A particle in a wavy disc with the harmonics 1 and 2

A hard wall follows (ρ cos t, ρ sin t), with ρ = 1 + 0.2 cos t + 0.15 cos 2t. Bound the lowest eigenvalue λ of the continuum −∇² inside.

Bounds, including those on the sums u and v, are rounded outwards (lower ones down, upper ones up). Percentages come from the printed bounds.

The area is 1.03125π, so Faber–Krahn gives λ ≥ 5.607. In polar coordinates, these two sums solve −∇²ψ = k²ψ exactly, for k = 2.38 and 2.44:

u = J₀(2.38r) + 0.45 J₁(2.38r) cos θ + 0.51 J₂(2.38r) cos 2θ − 0.1 J₃(2.38r) cos 3θ
v = J₀(2.44r) + 0.52 J₁(2.44r) cos θ + 0.51 J₂(2.44r) cos 2θ − 0.07 J₃(2.44r) cos 3θ

Along the part of the wall that symmetry doesn't repeat, with each term rounded to four decimals and left out if that gives zero:

t | r | u on the wall | v on the wall
0° | 1.350 | −0.3236 + 0.1152 + 0.2463 − 0.0345 = 0.0034 | −0.3430 + 0.1160 + 0.2440 − 0.0250 = −0.0080
15° | 1.323 | −0.3063 + 0.1224 + 0.2143 − 0.0237 = 0.0067 | −0.3274 + 0.1255 + 0.2130 − 0.0172 = −0.0061
30° | 1.248 | −0.2500 + 0.1364 + 0.1238 = 0.0102 | −0.2751 + 0.1449 + 0.1241 = −0.0061
45° | 1.141 | −0.1497 + 0.1389 + 0.0182 = 0.0074 | −0.1789 + 0.1525 + 0.0134 = −0.0130
60° | 1.025 | −0.0179 + 0.1151 − 0.1115 + 0.0205 = 0.0062 | −0.0489 + 0.1292 − 0.1138 + 0.0152 = −0.0183
75° | 0.922 | 0.1137 + 0.0649 − 0.1740 + 0.0114 = 0.0160 | 0.0831 + 0.0738 − 0.1787 + 0.0085 = −0.0133
90° | 0.850 | 0.2106 − 0.1826 = 0.0280 | 0.1814 − 0.1882 = −0.0068
105° | 0.818 | 0.2542 − 0.0675 − 0.1506 − 0.0085 = 0.0276 | 0.2258 − 0.0776 − 0.1555 − 0.0064 = −0.0137
120° | 0.825 | 0.2450 − 0.1302 − 0.0879 − 0.0123 = 0.0146 | 0.2164 − 0.1497 − 0.0907 − 0.0092 = −0.0332
135° | 0.859 | 0.1989 − 0.1825 − 0.0096 = 0.0068 | 0.1695 − 0.2092 − 0.0071 = −0.0468
150° | 0.902 | 0.1404 − 0.2194 + 0.0980 = 0.0190 | 0.1102 − 0.2503 + 0.1008 = −0.0393
165° | 0.937 | 0.0941 − 0.2398 + 0.1770 + 0.0118 = 0.0431 | 0.0633 − 0.2724 + 0.1817 + 0.0088 = −0.0186
180° | 0.950 | 0.0767 − 0.2460 + 0.2074 + 0.0173 = 0.0554 | 0.0459 − 0.2790 + 0.2127 + 0.0128 = −0.0076

A fine grid with a bound on the second derivative proves u ≥ 0.0034 and v ≤ −0.0052 on the whole wall. As v(0) = 1, a nodal domain of v lies inside, so λ ≤ 2.44² = 5.9536. If u were negative somewhere inside, that nodal domain would have the level 2.38², and so by Faber–Krahn an area of at least 1.020π. For r ≤ 0.15, |Jₘ(x)| ≤ (x/2)ᵐ/m! gives u ≥ J₀(0.357) − 0.089 > 0. The remaining area 1.00875π is too small. So u is positive, and by Barta λ ≥ 2.38² = 5.6644. Linear programs for the coefficients, which must leave a margin for the gaps in the grid, give:

highest order | lower | upper | gap/upper | time
0 | 3.17 | 8.68 | 63% | 0.2 s
1 | 4.24 | 8.01 | 47% | 0.4 s
2 | 5.64 | 5.98 | 5.7% | 0.4 s
4 | 5.71 | 5.90 | 3.2% | 0.6 s
7 | 5.790 | 5.820 | 0.52% | 0.9 s
11 | 5.8030 | 5.8065 | 0.060% | 1.3 s
17 | 5.8041 | 5.8054 | 0.022% | 1.9 s

The best lower bound, 5.8041, beats Faber–Krahn by 3.5%.